The ground-state spin of spins 1/2 on a square cupola

All 12 sites have spin s = 1/2. H = Σ J Sᵢ·Sⱼ over 20 bonds:
J = 1 on the path 1–2–…–8, 1–8, 1–9, 2–9, 3–10, 4–10, 5–11, 6–11, 7–12, 8–12, 9–10, 9–12, 10–11, 11–12
Without diagonalizing, which total spin from 0 to 6 has the least energy E(S)? M is the total Sᶻ.

Bounds are rounded outwards (lower ones down, upper ones up). Differences and the percentage come from the printed bounds.

Lieb–Mattis fails on the loop 1–2–9–1, with its 3 antiferromagnetic bonds. A best collinear state turns 2, 4, 6, 8, 9, 11 down and frustrates 2–9, 3–10, 6–11, 7–12, for an energy −5 + 2×1 = −3 and |M| = 0.

S(A) sums the spins on the sites A, and a ⊗ b → c gives the sizes of two spins and of their sum. In a coupled state Sᵢ acts as gᵢS(A) (projection theorem), with g = 1 at first. Joining A to B adds the energy K times the product S(A)·S(B), where K = Σ J gᵢgⱼ over the bonds between them:
  Align S(1,12) to 1: g = 1/2.
  Align S(4,11) to 1: g = 1/2.
  S₂ with S₃, 1/2 ⊗ 1/2 → 0: product (0 − 0.75 − 0.75)/2 = −0.75, K = 1, energy −0.75.
  S₆ with S₇, 1/2 ⊗ 1/2 → 0: product (0 − 0.75 − 0.75)/2 = −0.75, K = 1, energy −0.75.
  S(4,11) with S₅, 1 ⊗ 1/2 → 1/2: product (0.75 − 2 − 0.75)/2 = −1, K = 2×1×(1/2) = 1, energy −1; g scales by (2 − 1)/0.75 = 4/3 and −1/3.
  S(1,12) with S₈, 1 ⊗ 1/2 → 1/2: product (0.75 − 2 − 0.75)/2 = −1, K = 2×1×(1/2) = 1, energy −1; g scales by (2 − 1)/0.75 = 4/3 and −1/3.
  S(1,8,12) with S₁₀, 1/2 ⊗ 1/2 → 1: product (2 − 0.75 − 0.75)/2 = 0.25, K = 0, energy 0; g scales by 1/2 and 1/2.
  S(1,8,10,12) with S(4,5,11), 1 ⊗ 1/2 → 1/2: product (0.75 − 2 − 0.75)/2 = −1, K = 2×1×(1/2)×(2/3) + 1×(1/3)×(2/3) = 8/9, energy −8/9; g scales by (2 − 1)/0.75 = 4/3 and −1/3.
  S(1,4,5,8,10,11,12) with S₉, 1/2 ⊗ 1/2 → 0: product (0 − 0.75 − 0.75)/2 = −0.75, K = 2×1×(4/9) + 1×(2/3) = 14/9, energy −7/6.
So min E ≤ −2×0.75 − 2×1 − 8/9 − 7/6 = −50/9, with S = 0. A matrix-product state certifies E(0) ≤ −6.2349. Any sector with a lower bound above that is out.

Split H − M into solvable pieces, whose minima add up to a lower bound. M′ is a piece's own M:
  S₁·S₈ − M′ is least at 1/2 ⊗ 1/2 → 0: −0.75 − 1×0 = −0.75; likewise S₂·S₃, S₄·S₅ and S₆·S₇
  0.5 S(1,2,9)² is least at spin 1/2: 0.5×0.75 = 0.375; likewise S(3,4,10)², S(5,6,11)² and S(7,8,12)²
  S(9,11)·S(10,12) − M′ is least at 1 ⊗ 1 → 0: −2 − 1×0 = −2
The pieces' fields total 1 on every site. Subtract the squares' s(s+1) terms, 4.5. The sum is −4×0.75 + 4×0.375 − 2 − 4.5 = −8, so at M = S, E(S) ≥ −8 + S. That reaches −6.2349 at S ≈ 1.77, and excludes S ≥ 2.

A moment bound minimizes ⟨H⟩ requiring only ⟨O†O⟩ ≥ 0 for spin polynomials O of a given degree (at degree 3, scalars and vectors on connected sites), and that S² acts as S(S+1) in the moments used. Optimality adds two facts about a sector's lowest state: ⟨[H, Sᵢ·Sⱼ×Sₖ]⟩ = 0, and ⟨[O, [H, O]]⟩ ≥ 0 for O = Σ c Sᵢ·Sⱼ. Certified bounds on E(S) (costs are for S = 0), with a dash where one wasn't run:
S | multiplets | degree 1 (12 moments, <0.1 s) ≥ | degree 2 (224, 0.2 s) ≥ | + optimality (224, 0.3 s) ≥ | + degree 3 (825, 1 s) ≥ | trial ≤
0 | 132 | −10.5001 | −6.3177 | −6.2894 | −6.2406 | −6.2349
1 | 297 | −10.0501 | −5.8936 | −5.8317 | −5.6736 | −5.5822
2 | 275 | −9.1501 | −4.8624 | – | – | –
The spins not listed are already excluded.

Degree 1 removes none; degree 2 removes S = 1. E(0) is enclosed to 0.0057 (0.091% of 6.2349). So the ground state has S = 0, as the collinear state suggests. The lowest level of another spin lies between −5.6736 + 6.2349 = 0.5613 and −5.5822 + 6.2406 = 0.6584 higher.

Uncertified, symmetrized ⟨Sᵢ·Sⱼ⟩ at S = 0 in the last relaxation (trial state in brackets), for one bond of each symmetry class: −0.13 (−0.13) on 1–2, −0.61 (−0.61) on 1–8, −0.20 (−0.20) on 1–9, −0.41 (−0.41) on 9–10.